Classical Heisenberg spins on the simple cubic lattice, with J₁, J₂, J₄, J₅ and J₆

The infinite simple cubic lattice consists of the integer points (x, y, z), with metric R² = x² + y² + z². Each site has a classical unit vector S in three dimensions, and H = Σ J Sᵢ·Sⱼ, counting each pair once, with couplings labelled by symmetry class.

class | R² | example | pairs per site
1 | 1 | (0,0,0) to (1,0,0) | 3
2 | 2 | (0,0,0) to (1,1,0) | 6
4 | 4 | (0,0,0) to (2,0,0) | 3
5 | 5 | (0,0,0) to (2,1,0) | 12
6 | 6 | (0,0,0) to (2,1,1) | 12

Bound the ground-state energy per site, E₀, for (J₁, J₂, J₄, J₅, J₆) = (10, 4, −1, −2, 1), (−3, 1, 1, 1, −1), (6, 6, 6, −5, −1) and (12, 10, −11, −11, 12).

Decimal bounds are rounded outwards (lower ones down, upper ones up). The field that saturates the spins is rounded up, and gaps come from the printed bounds.

The Luttinger–Tisza method relaxes |S| = 1 on every site to ⟨|S|²⟩ = 1 on average. The energy is then a quadratic form in Fourier modes, so E₀ ≥ min λ(k), where λ is Λ = ½ Σ J e^(ik·r), summed over the separations r. Here k·r = ux + vy + wz.
Λ = J₁(cos u + cos v + cos w) + 2J₂(cos u cos v + cos u cos w + cos v cos w) + J₄(cos 2u + cos 2v + cos 2w) + 2J₅(cos 2u cos v + cos 2u cos w + cos u cos 2v + cos u cos 2w + cos 2v cos w + cos v cos 2w) + 4J₆(cos 2u cos v cos w + cos u cos 2v cos w + cos u cos v cos 2w)

Symmetric points of the zone give:
k₁ = (0°, 0°, 0°): 3J₁ + 6J₂ + 3J₄ + 12J₅ + 12J₆
k₂ = (180°, 0°, 0°): J₁ − 2J₂ + 3J₄ + 4J₅ − 4J₆
k₃ = (180°, 180°, 0°): 3J₄ − J₁ − 2J₂ − 4J₅ − 4J₆
k₄ = (180°, 180°, 180°): 6J₂ + 3J₄ + 12J₆ − 3J₁ − 12J₅

For (10, 4, −1, −2, 1), in terms of each class's mean C = ⟨Sᵢ·Sⱼ⟩, the energy per site is E = 30C₁ + 24C₂ − 3C₄ − 24C₅ + 12C₆ ≥ −93. A squared sum of the spins a, b, c, … of a cluster is never negative, and averaging it over the cluster's symmetry images constrains these means. Brackets give the classes of its pairs. Elaborate squares can do better than simple ones, but are listed only where they match the best bound from λ.
On the square a (0,0,0), b (1,0,0), c (0,1,0), d (1,1,0) [ab, ac, bd, cd in class 1; ad, bc in 2], ⟨|a + b + c + d|²⟩ = 4 + 8C₁ + 4C₂, so L₁ = 1 + 2C₁ + C₂ ≥ 0.
On the 5-site cluster a (0,0,0), b (1,1,0), c (2,1,1), d (1,2,1), e (0,0,2) [ab, bc, bd, cd in 2; ae in 4; ac, ad, be, ce, de in 6], L₂ = ⟨|a + b + c + d + e|²⟩ = 5 + 8C₂ + 2C₄ + 10C₆ ≥ 0.
On the rectangle a (0,0,0), b (2,0,0), c (0,1,0), d (2,1,0) [ac, bd in 1; ab, cd in 4; ad, bc in 5], ⟨|a − b + c − d|²⟩ = 4 + 4C₁ − 4C₄ − 4C₅, so L₃ = 1 + C₁ − C₄ − C₅ ≥ 0.
On a (0,−1,0), b (−1,0,0), c (0,0,0), d (1,0,0), e (0,1,0), f (0,0,2) [ac, bc, cd, ce in 1; ab, ad, be, de in 2; ae, bd, cf in 4; af, bf, df, ef in 5], ⟨|a + b + c + d + e − f|²⟩ = 6 + 8C₁ + 8C₂ + 2C₄ − 8C₅, so L₄ = 3 + 4C₁ + 4C₂ + C₄ − 4C₅ ≥ 0.
On a (0,1,0), b (2,1,0), c (1,2,0), d (0,0,1), e (2,0,1), f (1,2,2) [ac, ad, bc, be in 2; ab, cf, de in 4; ae, af, bd, bf, cd, ce, df, ef in 6], ⟨|a + b + c + d + e + f|²⟩ = 6 + 8C₂ + 6C₄ + 16C₆, so L₅ = 3 + 4C₂ + 3C₄ + 8C₆ ≥ 0. So E + 1257/44 = 3L₁ + (9/22)L₂ + (225/22)L₃ + (303/88)L₄ + (87/88)L₅ ≥ 0.
In floating point, λ = 39, −13, −17, 27 at the symmetric points. A numerical search suggests the line k = (180°, 180°, q). Along it, with t = cos q, λ = 22t² − 22t − 17, which is least at t = 1/2, where it is −45/2. The least found is −45/2, at k = (180°, 180°, 60°). A grid of N steps along each reciprocal period misses at most B(2π/N)²/8, where B sums bounds on Λ's second derivatives in those phases. With B = 282, the grids N = 8, 64, 8192 (refined only where needed, in interval arithmetic) have the least λ = −21.5563, −22.4820, −22.5000, and so prove E₀ ≥ −43.4, −22.83, −22.5001, in 0.4 s.
Coplanar spins at azimuth k·r on the site at r, with k = (180°, 180°, 60°), all at polar angle 90° (as whenever none is given), have C = (−1/2, 0, 1/2, 0, −1/2) and E = −45/2. So −22.5001 ≤ E₀ ≤ −45/2. Relative to the size of the upper bound, the gaps were 313% (bonds), 27% (squares) and 0.00044% (Luttinger–Tisza, all from the grid and rounding). The lower bound used only ⟨|S|²⟩ = 1, so it holds for every mode. The uniform mode has eigenvalue 39, so at magnetization M, E ≥ −22.5001 + 61.5001M², and a field h ≥ 123.01, which adds −hM, saturates the spins.

For (−3, 1, 1, 1, −1), E = −9C₁ + 6C₂ + 3C₄ + 12C₅ − 12C₆ ≥ −42.
On a (0,0,0), b (2,0,0), c (0,1,0), d (2,1,0), e (0,0,1), f (2,0,1) [ac, ae, bd, bf in 1; ce, df in 2; ab, cd, ef in 4; ad, af, bc, be in 5; cf, de in 6], ⟨|a − b − c + d − e + f|²⟩ = 6 − 8C₁ + 4C₂ − 6C₄ + 8C₅ − 4C₆, so L₆ = 3 − 4C₁ + 2C₂ − 3C₄ + 4C₅ − 2C₆ ≥ 0.
On a (1,0,−1), b (1,−1,0), c (0,0,0), d (2,0,0), e (0,1,1), f (2,1,1) [ab, ac, ad, bc, bd, ce, df in 2; cd, ef in 4; ae, af, be, bf, cf, de in 6], ⟨|a + b + c + d − e − f|²⟩ = 6 + 6C₂ + 4C₄ − 12C₆, so L₇ = 3 + 3C₂ + 2C₄ − 6C₆ ≥ 0.
On a (2,0,−1), b (0,−1,0), c (0,0,0), d (2,0,0), e (0,1,0), f (2,0,1) [ad, bc, ce, df in 1; af, be, cd in 4; ac, bd, cf, de in 5; ab, ae, bf, ef in 6], ⟨|a − b + c − d − e + f|²⟩ = 6 − 8C₁ + 2C₄ + 8C₅ − 8C₆, so L₈ = 3 − 4C₁ + C₄ + 4C₅ − 4C₆ ≥ 0.
On a (0,0,−1), b (0,−1,0), c (1,0,0), d (2,0,0), e (0,1,0), f (0,0,1) [cd in 1; ab, ac, ae, bc, bf, ce, cf, ef in 2; af, be in 4; ad, bd, de, df in 5], ⟨|a + b + c + d + e + f|²⟩ = 6 + 2C₁ + 16C₂ + 4C₄ + 8C₅, so L₉ = 3 + C₁ + 8C₂ + 2C₄ + 4C₅ ≥ 0.
On a (0,−1,0), b (−1,0,0), c (1,0,0), d (0,1,0), e (0,0,2) [ab, ac, bd, cd in 2; ad, bc in 4; ae, be, ce, de in 5], ⟨|a + b + c + d + 2e|²⟩ = 8 + 8C₂ + 4C₄ + 16C₅, so L₁₀ = 2 + 2C₂ + C₄ + 4C₅ ≥ 0. So E + 333/32 = (3/8)L₆ + (9/16)L₇ + (63/32)L₈ + (3/8)L₉ + (9/32)L₁₀ ≥ 0.
Here λ = 0, 6, 4, −6 at the symmetric points. A numerical search suggests the line k = (q, q, 0). Along it, with t = cos q, λ = −8t³ + 10t² + 6t − 8, which is least at t = −0.2342. The least found is −8.7539, at k = (103.5°, 103.5°, 0°). With B = 165, the grids N = 8, 64, 8192 have the least λ = −8, −8.7305, −8.7539, and so prove E₀ ≥ −20.8, −8.93, −8.7540, in 0.4 s.
Coplanar spins with k = (103.5°, 103.5°, 0°) have C = (0.177703, −0.137465, −0.260671, −0.305484, 0.156833) and E ≤ −8.7539. So −8.7540 ≤ E₀ ≤ −8.7539. The gaps were 380% (bonds), 19% (squares) and 0.0011% (Luttinger–Tisza, all from the grid and rounding).

For (6, 6, 6, −5, −1), E = 18C₁ + 36C₂ + 18C₄ − 60C₅ − 12C₆ ≥ −144.
On the sites of L₉, ⟨|a + b + c − d + e + f|²⟩ = 6 − 2C₁ + 16C₂ + 4C₄ − 8C₅, so L₁₁ = 3 − C₁ + 8C₂ + 2C₄ − 4C₅ ≥ 0.
On the sites of L₁₀, L₁₂ = ⟨|a + b + c + d − e|²⟩ = 5 + 8C₂ + 4C₄ − 8C₅ ≥ 0.
On the sites of L₁₀, ⟨|a + b + c + d − 2e|²⟩ = 8 + 8C₂ + 4C₄ − 16C₅, so L₁₃ = 2 + 2C₂ + C₄ − 4C₅ ≥ 0.
On the sites of L₈, ⟨|b + c + e − a − d − f|²⟩ = 6 + 8C₁ + 2C₄ − 8C₅ − 8C₆, so L₁₄ = 3 + 4C₁ + C₄ − 4C₅ − 4C₆ ≥ 0. So E + 73/2 = (5/3)L₄ + (2/3)L₁₁ + (7/6)L₁₂ + (22/3)L₁₃ + 3L₁₄ ≥ 0.
Here λ = 0, −4, 24, 84 at the symmetric points. A numerical search suggests the line k = (180°, q, q). Along it, with t = cos q, λ = −24t³ + 72t² − 20t − 32, which is least at t = 0.1502. The least found is −33.4610, at k = (180°, 81.4°, 81.4°). With B = 534, the grids N = 8, 64, 8192 have the least λ = −32, −33.3397, −33.4610, and so prove E₀ ≥ −73.2, −33.99, −33.4611, in 0.4 s.
Coplanar spins with k = (180°, 81.4°, 81.4°) have C = (−0.233643, −0.092237, −0.303519, 0.320655, 0.102686) and E ≤ −33.4609. So −33.4611 ≤ E₀ ≤ −33.4609. The gaps were 330% (bonds), 9.1% (squares) and 0.00060% (Luttinger–Tisza, all from the grid and rounding).

For (12, 10, −11, −11, 12), E = 36C₁ + 60C₂ − 33C₄ − 132C₅ + 144C₆ ≥ −405.
On the tetrahedron a (−1,−1,−1), b (1,0,0), c (0,1,0), d (0,0,1) [bc, bd, cd in 2; ab, ac, ad in 6], ⟨|a + b + c + d|²⟩ = 4 + 6C₂ + 6C₆, so L₁₅ = 2 + 3C₂ + 3C₆ ≥ 0.
On the tetrahedron a (0,0,0), b (1,2,0), c (2,0,1), d (0,1,2) [ab, ac, ad in 5; bc, bd, cd in 6], ⟨|b + c + d − a|²⟩ = 4 − 6C₅ + 6C₆, so L₁₆ = 2 − 3C₅ + 3C₆ ≥ 0.
On a (0,−1,−1), b (0,0,0), c (2,0,0), d (1,1,0), e (1,0,1) [ab, bd, be, cd, ce, de in 2; bc in 4; ac, ad, ae in 6], ⟨|2a + b + c + 2d + 2e|²⟩ = 14 + 28C₂ + 2C₄ + 20C₆, so L₁₇ = 7 + 14C₂ + C₄ + 10C₆ ≥ 0. So E + 133 = 36L₃ + 6L₁₅ + 32L₁₆ + 3L₁₇ ≥ 0.
Here λ = 75, −133, −69, 267 at the symmetric points. The least found is −133, at k₂.
Collinear spins with k = (180°, 0°, 0°) have C = (1/3, −1/3, 1, 1/3, −1/3) and E = −133. So E₀ = −133. The gaps were 205% (bonds) and 0 (squares).